Weighted clusters for the spin-1/2 XXZ model on the pendant-spin hyperkagome lattice, J = (1, 1), Δ = 0.5

Spins 1/2 sit on the infinite hyperkagome lattice with one extra site hanging from every site. Its 3D cell has twelve sites (A1 to A6, B1 to B6), and A4(0,1,0) is A4 shifted by (0,1,0) cells. Each cell's 18 bonds form two symmetry classes:
class 1, J₁ = 1: A1–A2, A1–A3, A1–A4, A1–A5, A2–A4(0,1,0), A2–A5, A2–A6(0,1,0), A3–A4, A3–A5(0,0,1), A3–A6(−1,0,0), A4–A6, A5–A6(−1,0,−1) (making a connected net)
class 2, J₂ = 1: A1–B1, A2–B3, A3–B5, A4–B4, A5–B2, A6–B6 (to the pendant sites, making dimers)
H = Σ J (SˣᵢSˣⱼ + SʸᵢSʸⱼ + Δ SᶻᵢSᶻⱼ) counts each bond once, with Δ = 0.5 and ħ = 1. Bound the ground-state energy per site, e.

Bounds are rounded outwards (lower ones down, upper ones up). Unless stated otherwise, gaps and percentages come from the printed numbers.

Let t₁, t₂ be the means of ⟨SˣSˣ + SʸSʸ⟩ over each class and z₁, z₂ those of ⟨SᶻSᶻ⟩ over each class. Then e = t₁ + 0.5 t₂ + 0.5 z₁ + 0.25 z₂. One bond splits by its total Sᶻ, with levels −0.625, 0.375, 0.125. Term by term, e ≥ −(3/2) × 0.625 = −0.9375.

Any state bounds e from above. These repeat a unit along the given cell vectors, perhaps with commuting or disjoint gates on top, so that interval arithmetic can evaluate them on the infinite lattice.
optimized unit | repeated by | e ≤
twelve unentangled spins | (1,0,0) (0,1,0) (0,0,1) | −0.25 + 10⁻⁶
twelve spins with 18 commuting gates exp(−iθSᶻSᶻ), one a bond, in local axes | (1,0,0) (0,1,0) (0,0,1) | −0.3335
one 14-site and one 10-site cluster | (1,1,2) (1,0,0) (0,1,0) | −0.3577
one 14-site and one 10-site cluster joined by three 4-site gates | (1,1,2) (1,0,0) (0,1,0) | −0.3744

For Anderson's cluster bound, spread one cell's total couplings, 12 for t₁, 6 for t₂, 6 for z₁ and 3 for z₂, over the matching terms in a cluster, to make an operator W. Averaged over its symmetry copies, ⟨W⟩ = 12e in the ground state, so e ≥ λ/12 for its lowest eigenvalue λ. The weights can be tuned, and other terms added with weights that cancel over equivalent places, since neither changes that average. These are six of 43 clusters tried with tuned weights, each the best trade-off of bound and simplicity in its size range, except II, picked as a weaker contrast:
I, A1 with four of its five neighbours: A1, A2, A5, A3, B1
II, a class-1 triangle with three of its nine neighbours: A1, A2, A5, B1, B2, B3
III, A1 with its five neighbours and one further site: A1, A2, A5, A3, A4, B1, B2
IV, a class-1 bond with its seven neighbours: A1, A2, A5, A3, A6(0,1,0), A4, A4(0,1,0), B1, B3
V, a class-1 triangle with its nine neighbours: A1, A2, A5, B1, B2, B3, A3, A4, A3(0,0,−1), A4(0,1,0), A6(0,1,0), A6(−1,0,−1)
VI, A1 with its five neighbours and eight further sites: A1, A2, A5, A3, A4, B1, B2, B3, B4, A6(−1,0,−1), A3(0,0,−1), A6(−1,0,0), A5(0,0,1), B5

The table has certified lower bounds on e, with the number of free weights in brackets. The gap is from a row's best bound to the best trial state's energy, relative to that energy's magnitude, 0.3744.
cluster | sites | bonds by class | equal weights | tuned weights | added pair terms | added four-site terms | gap | seconds
I | 5 | 4+1 | −0.4953 | −0.4173 (6) | −0.4126 (10) | −0.4095 (19) | 9.4% | <0.1
II | 6 | 3+3 | −0.4270 | none free | none free | none free | 14% | <0.1
III | 7 | 6+2 | −0.4573 | −0.3973 (12) | −0.3954 (26) | −0.3915 (150) | 4.6% | 0.7
IV | 9 | 9+2 | −0.4712 | −0.3939 (8) | −0.3921 (18) | not run | 4.7% | 0.3
V | 12 | 12+3 | −0.4792 | −0.3910 (4) | −0.3905 (6) | not run | 4.3% | 0.9
VI | 14 | 12+5 | −0.4484 | −0.3894 (14) | −0.3870 (58) | not run | 3.4% | 42
On VI, tuned weights close 80% of the gap from −0.4484 and added pair terms 3.2%. The 5 sites of I beat the 6 of II by 0.0175.

Number the sites of V from 1 to 12. Each row's terms share its weight evenly.
for | terms | equal weight | mean in a ground state of that W | tuned weight
t₁ | 1–2, 1–3, 2–3 | 3 | −0.069 | 6.42
t₁ | 1–7, 1–8, 2–10, 2–11, 3–9, 3–12 | 6 | 0.000 | 4.68
t₁ | 7–8, 9–12, 10–11 | 3 | −0.500 | 0.9
t₂ | 1–4, 2–6, 3–5 | 6 | −0.487 | 6
z₁ | 1–2, 1–3, 2–3 | 1.5 | −0.020 | 2.85
z₁ | 1–7, 1–8, 2–10, 2–11, 3–9, 3–12 | 3 | 0.000 | 3.11
z₁ | 7–8, 9–12, 10–11 | 1.5 | −0.250 | 0.04
z₂ | 1–4, 2–6, 3–5 | 3 | −0.239 | 3
Equal weights let t₁ be −0.500 on 7–8 but 0.000 on the equivalent 1–7. Tuning gives these two terms the weights 0.30 and 0.78, and both means become −0.113 in a mixture of the tuned W's lowest states. For total Sᶻ = 0, 1, 2, 3, 4, W's lowest levels are −4.6931, −4.6764, −4.6424, −4.5972, −3.2851, and no other sector goes below the least of them. With these rounded weights, interval Cholesky factorization proves W ≥ −4.6932, so e ≥ −0.3911. The table's −0.3910 comes from a separate certificate, with the weights tuned to seven decimals.

That optimum still tells apart operators that the lattice makes equivalent. Added terms equalize the sets (a) and (b) in turn.
set | added terms | mean just before its turn | weight
(a) | SˣSˣ + SʸSʸ on 1–5, 1–6, 2–4, 2–5, 3–4, 3–6 | 0.094 | −2.133
(a) | SˣSˣ + SʸSʸ on 4–7, 4–8, 5–9, 5–12, 6–10, 6–11 | 0.099 | 2.133
(b) | Sᶻ₁Sᶻ₅, Sᶻ₁Sᶻ₆, Sᶻ₂Sᶻ₄, Sᶻ₂Sᶻ₅, Sᶻ₃Sᶻ₄, Sᶻ₃Sᶻ₆ | 0.022 | −1.231
(b) | Sᶻ₄Sᶻ₇, Sᶻ₄Sᶻ₈, Sᶻ₅Sᶻ₉, Sᶻ₆Sᶻ₁₀, Sᶻ₆Sᶻ₁₁, Sᶻ₅Sᶻ₁₂ | 0.026 | 1.231
The eight earlier weights are now 5.169, 6.088, 0.743, 6, 2.98, 3.071, −0.051, 3. With this rounding, W ≥ −4.6861, so e ≥ −0.3906, a gain of 0.0005. With unrounded weights, the two steps bring 58% and 42% of the gain. The table's −0.3905 comes from a separate certificate, with the weights tuned to seven decimals.

The best lower bound is the table's entry for VI with added pair terms, whose certificate isn't printed. So −0.3870 ≤ e ≤ −0.3744, which is 0.1244 to 0.1370 below the unentangled state's −0.25. Diagonalizing 12 sites with periods (1,0,0) (0,1,0) (0,0,1) gives an uncertified −0.3789.
uncertified mean | optimum of cluster VI | best trial state | difference × coefficient in e
t₁ | −0.1083 | −0.0882 | 0.0201
t₂ | −0.4261 | −0.4406 | −0.0073
z₁ | −0.0347 | −0.0292 | 0.0028
z₂ | −0.1930 | −0.2054 | −0.0031
The last column adds up to 0.0125, which differs from cluster VI's gap of 0.0126 owing to rounding.

Retuning cluster V, without added terms, at other values of Δ gives these bounds, beside its uncertified means:
Δ | e ≥ | t₁ | t₂ | z₁ | z₂
−0.1 | −0.3193 | −0.12 | −0.42 | −0.02 | −0.17
0.1 | −0.3412 | −0.12 | −0.42 | −0.03 | −0.18
0.3 | −0.3651 | −0.12 | −0.42 | −0.03 | −0.19
0.7 | −0.4187 | −0.11 | −0.42 | −0.04 | −0.20
0.9 | −0.4482 | −0.10 | −0.41 | −0.05 | −0.20
1.3 | −0.5112 | −0.10 | −0.40 | −0.06 | −0.21
Used as a trial state at another Δ, the original ground state has energy e + (z₁ + 0.5 z₂)(Δ − 0.5), which can't be below that row's bound. Since e ≤ −0.3744, Δ = 1.3 gives z₁ + 0.5 z₂ ≥ (−0.5112 + 0.3744)/0.8 ≥ −0.171 and Δ = −0.1 gives z₁ + 0.5 z₂ ≤ (−0.3193 + 0.3744)/(−0.6) ≤ −0.091.